Barta bounds for the odd (1,2) level of charges 2 and 1 in a plane at R = 10

An electron in ℝ² has H = −½Δ − 2/r_A − 1/r_B in atomic units, with A and B fixed 10 apart. With ξ = (r_A+r_B)/10 and η = (r_B−r_A)/10, the odd (1,2) state is y f(ξ)g(η), y being the coordinate across the axis, where f has one node and g has 2 nodes. We enclose its energy E without any integral.

Bounds are rounded outwards (lower ones down, upper ones up). Gaps come from the printed bounds.

For E = −(1/50)p², 2r_Ar_B(H−E) acts on fg as the sum of
X = −(ξ²−1)∂² − 3ξ∂ + p²(ξ²−1) − 30ξ and Y = −(1−η²)∂² + 3η∂ + p²(1−η²) − 10η.
X's second eigenvalue α and Y's third β grow with p and cancel at this level, so α + β ≥ 0 at some p proves E ≥ −(1/50)p². Barta's inequality, applied between the nodes, keeps them within the ranges of Xf/f and Yg/g for trial functions with the right numbers of nodes. These ratios have poles unless Xf and Yg vanish at the nodes.

From below, take p = 3.36, t = (ξ−1)/(ξ+1) in [0,1), and f = (ξ+1)^(2.965) e^(−3.36ξ)h(t). Then Xf/f has the term (6.72×4.465 − 30)ξ ≥ 0.0048, and the rest is −24.3723 − 10.2737t − [t(1−t)²h″ + (1.5 − 9.51t − 5.43t²)h′]/h. Put h = (t−0.1522)exp(∫v dt) with v ≈ 0.3346, which makes Xf vanish at 0.1522. That makes the rest
−15.0187 − 0.5371t + 1.3716t² − 0.1120t³,
whose turning and end values are −15.0187 at t = 0, −15.0722 at 0.20 and −14.2963 at 1. Adding the ξ term's 0.0048, α ≥ −15.068.
Put g = (η−0.04)(η−0.804)exp(∫v dη) with v = ℓ + (η−0.04)(η−0.804)(−0.358), where ℓ ≈ 1.3306 + 0.9593η has the least degree that makes Yg vanish at 0.04 and 0.804. Then Yg/g = 11.2896 − 10η − 11.2896η² − (1−η²)(3.0015 + 2.6119η + 0.6467η² − 0.9032η³ + 0.1282η⁴) + 3η(1.3191 + 1.2614η − 0.358η²) − (−7.0479 − 8.3738η − 4.4414η² + 1.432η³), the last bracket coming from differentiating the factor (η−0.04)(η−0.804). That is
15.3360 − 0.2808η − 0.7091η² + 1.0091η³ + 0.5186η⁴ − 0.9032η⁵ + 0.1282η⁶,
whose turning and end values are 15.4485 at η = −1, 15.1233 at −0.75, 15.3592 at −0.15 and 15.0988 at 1. So β ≥ 15.098, α + β ≥ 0.03, and E ≥ −(1/50)(3.36)² ≥ −0.2258. Here and below, coefficients are shown rounded, but each step and value uses the exact ones.

From above, take p = 3.3, and f = (ξ+1)^(3.04) e^(−3.3ξ)h(t). Then Xf/f has the term (6.6×4.54 − 30)ξ ≤ −0.036, and the rest is −24.624 − 10.762t − [t(1−t)²h″ + (1.5 − 9.12t − 5.58t²)h′]/h. Put h = (t−0.157)exp(∫v dt) with v ≈ 0.311, which makes Xf vanish at 0.157. That makes the rest
−15.536 − 1.297t + 1.306t² − 0.097t³,
whose turning and end values are −15.536 at t = 0, −15.871 at 0.53 and −15.623 at 1. Adding the ξ term's −0.036, α ≤ −15.57.
Put g = (η−0.04)(η−0.8)exp(∫v dη) with v = ℓ + (η−0.04)(η−0.8)(−0.3), where ℓ ≈ 1.342 + 0.844η has the least degree that makes Yg vanish at 0.04 and 0.8. Then Yg/g = 10.89 − 10η − 10.89η² − (1−η²)(2.872 + 2.322η + 0.402η² − 0.658η³ + 0.09η⁴) + 3η(1.333 + 1.096η − 0.3η²) − (−7.457 − 7.987η − 3.881η² + 1.2η³)
= 15.475 − 0.337η − 1.250η² + 0.879η³ + 0.312η⁴ − 0.658η⁵ + 0.09η⁶,
whose turning and end values are 14.743 at η = −1, 14.739 at −0.98, 15.496 at −0.12 and 14.511 at 1. So β ≤ 15.50, α + β ≤ −0.07, and E ≤ −(1/50)(3.3)² ≤ −0.2178.

At p = 3.36, α's floor −15.068 becomes −21.41 with the node 0.1522 at 0.1422 and −16.35 with the node 0.1522 at 0.1622. At p = 3.36, β's floor 15.098 becomes 14.20 with the node 0.04 at −0.01, 14.08 with the node 0.04 at 0.09, 8.48 with the node 0.804 at 0.754, 9.30 with the node 0.804 at 0.854 and 13.43 without the coefficient −0.358. Without (ξ+1)^(2.965), Xf/f would fall like −19.92ξ and give no bound.

Tuning p, the nodes and the polynomials in the two exponents, of the listed degrees in t and η, gives these bounds on E. It starts from a fit to the finite-difference results below. The slack is how far the floors lie under α and β at the true p.
degrees | lower | upper | gap/(−E) | slack under α, β | time
1, 2 | −0.232 | −0.218 | 6.2% | 0.03, 0.7 | 80 ms
1, 3 | −0.2253 | −0.2217 | 1.6% | 0.03, 0.07 | 60 ms
2, 4 | −0.22489 | −0.22398 | 0.41% | 0.005, 0.05 | 80 ms
2, 5 | −0.22452 | −0.22439 | 0.058% | 0.005, 0.005 | 70 ms
3, 6 | −0.224466 | −0.224401 | 0.029% | 3×10⁻⁵, 0.004 | 80 ms
4, 8 | −0.2244289 | −0.2244260 | 0.0013% | 5×10⁻⁶, 0.0002 | 0.1 s
5, 10 | −0.22442752 | −0.22442740 | 5.3×10⁻⁵% | <10⁻⁶, 7×10⁻⁶ | 0.2 s

Finite differences, uncertified, give E ≈ −0.224427 and α = −β ≈ −15.16, with f vanishing at t ≈ 0.153 and g vanishing at η ≈ 0.044 and 0.804.